Barta bounds for the odd (0,2) level of charges 2 and −1 in a plane at R = 8

An electron in ℝ² has H = −½Δ − 2/r_A + 1/r_B in atomic units, with A and B fixed 8 apart. With ξ = (r_A+r_B)/8 and η = (r_B−r_A)/8, the odd (0,2) state is y f(ξ)g(η), y being the coordinate across the axis, where f has no node and g has 2 nodes. We enclose its energy E without any integral.

Bounds are rounded outwards (lower ones down, upper ones up). Gaps come from the printed bounds.

For E = −(1/32)p², 2r_Ar_B(H−E) acts on fg as the sum of
X = −(ξ²−1)∂² − 3ξ∂ + p²(ξ²−1) − 8ξ and Y = −(1−η²)∂² + 3η∂ + p²(1−η²) − 24η.
X's lowest eigenvalue α and Y's third β grow with p and cancel at this level, so α + β ≥ 0 at some p proves E ≥ −(1/32)p². Barta's inequality, applied between the nodes, keeps them within the ranges of Xf/f and Yg/g for trial functions with the right numbers of nodes. These ratios have poles unless Xf and Yg vanish at the nodes.

From below, take p = 1.141, t = (ξ−1)/(ξ+1) in [0,1), and f = (ξ+1)^(2.0057) e^(−1.141ξ)h(t). Then Xf/f has the term (2.282×3.5057 − 8)ξ ≥ 0.0000074, and the rest is −7.5856 − 5.0257t − [t(1−t)²h″ + (1.5 − 2.5526t − 3.5114t²)h′]/h. Put h = exp(∫v dt) with v = 0.8773. That makes the rest
−8.9015 − 3.5559t + 4.6199t² − 0.7697t³,
whose turning and end values are −8.9015 at t = 0, −9.6375 at 0.43 and −8.6072 at 1. Adding the ξ term's 0.0000074, α ≥ −9.638.
Put g = (η−0.3976)(η−0.8566)exp(∫v dη) with v = ℓ + (η−0.3976)(η−0.8566)(0.2759 − 0.1732η), where ℓ ≈ 3.0945 − 0.5218η has the least degree that makes Yg vanish at 0.3976 and 0.8566. Then Yg/g = 1.3019 − 24η − 1.3019η² − (1−η²)(9.2396 − 4.9243η + 3.4841η² − 2.0186η³ + 0.5642η⁴ − 0.1708η⁵ + 0.0300η⁶) + 3η(3.1885 − 0.9269η + 0.4931η² − 0.1732η³) − (−17.6109 − 9.5310η + 2.0866η² − 1.5381η³ + 0.6928η⁴), the last bracket coming from differentiating the factor (η−0.3976)(η−0.8566). That is
9.6732 + 0.0208η − 0.4136η² + 0.1118η³ + 1.7075η⁴ − 1.8478η⁵ + 0.5342η⁶ − 0.1708η⁷ + 0.0300η⁸,
whose turning and end values are 13.4174 at η = −1, 9.6452 at −0.31, 9.6735 at 0.03, 9.6487 at 0.44, 9.6871 at 0.84 and 9.6452 at 1. So β ≥ 9.645, α + β ≥ 0.007, and E ≥ −(1/32)(1.141)² ≥ −0.04069. Here and below, coefficients are shown rounded, but each step and value uses the exact ones.

From above, take p = 1.05, and f = (ξ+1)^(2.309) e^(−1.05ξ)h(t). Then Xf/f has the term (2.1×3.809 − 8)ξ ≤ −0.0011, and the rest is −8.312 − 6.486t − [t(1−t)²h″ + (1.5 − 1.582t − 4.118t²)h′]/h. Put h = exp(∫v dt) with v = 1.138. That makes the rest
−10.019 − 5.981t + 7.276t² − 1.295t³,
whose turning and end values are −10.019 at t = 0, −11.357 at 0.47 and −10.019 at 1. Adding the ξ term's −0.0011, α ≤ −10.01.
Put g = (η−0.398)(η−0.856)exp(∫v dη) with v = ℓ + (η−0.398)(η−0.856)(0.315 − 0.588η), where ℓ ≈ 3.129 − 0.594η has the least degree that makes Yg vanish at 0.398 and 0.856. Then Yg/g = 1.103 − 24η − 1.103η² − (1−η²)(9.285 − 5.592η + 6.462η² − 6.309η³ + 2.506η⁴ − 1.238η⁵ + 0.346η⁶) + 3η(3.236 − 1.189η + 1.052η² − 0.588η³) − (−17.955 − 8.293η + 0.813η² − 2.735η³ + 2.352η⁴)
= 9.772 − 0.406η − 2.659η² + 6.608η³ − 0.160η⁴ − 5.071η⁵ + 2.160η⁶ − 1.238η⁷ + 0.346η⁸,
whose turning and end values are 9.565 at η = −1, 7.488 at −0.79, 9.785 at −0.06, 9.558 at 0.39, 9.767 at 0.79 and 9.352 at 1. So β ≤ 9.79, α + β ≤ −0.22, and E ≤ −(1/32)(1.05)² ≤ −0.0344.

At p = 1.141, α's floor −9.638 becomes −12.62 without the coefficient 0.8773. At p = 1.141, β's floor 9.645 becomes 5.63 with the node 0.3976 at 0.3476, −3.48 with the node 0.3976 at 0.4476, −27.67 with the node 0.8566 at 0.8066, −9.13 with the node 0.8566 at 0.9066, 9.16 without the coefficient 0.2759 and 9.53 without the coefficient −0.1732. Without (ξ+1)^(2.0057), Xf/f would fall like −4.577ξ and give no bound.

Tuning p, the nodes and the polynomials in the two exponents, of the listed degrees in t and η, gives these bounds on E. It starts from a fit to the finite-difference results below. The slack is how far the floors lie under α and β at the true p.
degrees | lower | upper | gap/(−E) | slack under α, β | time
0, 2 | −0.0535 | −0.0156 | 94% | 3, 0.4 | 90 ms
0, 3 | −0.0523 | −0.0233 | 72% | 3, 0.1 | 0.1 s
1, 4 | −0.0407 | −0.0355 | 13% | 0.09, 0.04 | 0.1 s
1, 5 | −0.0406 | −0.0361 | 11% | 0.09, 0.02 | 0.1 s
2, 6 | −0.04029 | −0.03988 | 1.0% | 0.03, 0.006 | 0.1 s
3, 8 | −0.040157 | −0.040082 | 0.19% | 0.002, 0.001 | 0.2 s
4, 10 | −0.0401470 | −0.0401370 | 0.025% | 0.0009, 0.0003 | 0.2 s

Finite differences, uncertified, give E ≈ −0.0401423 and α = −β ≈ −9.675, with g vanishing at η ≈ 0.398 and 0.857.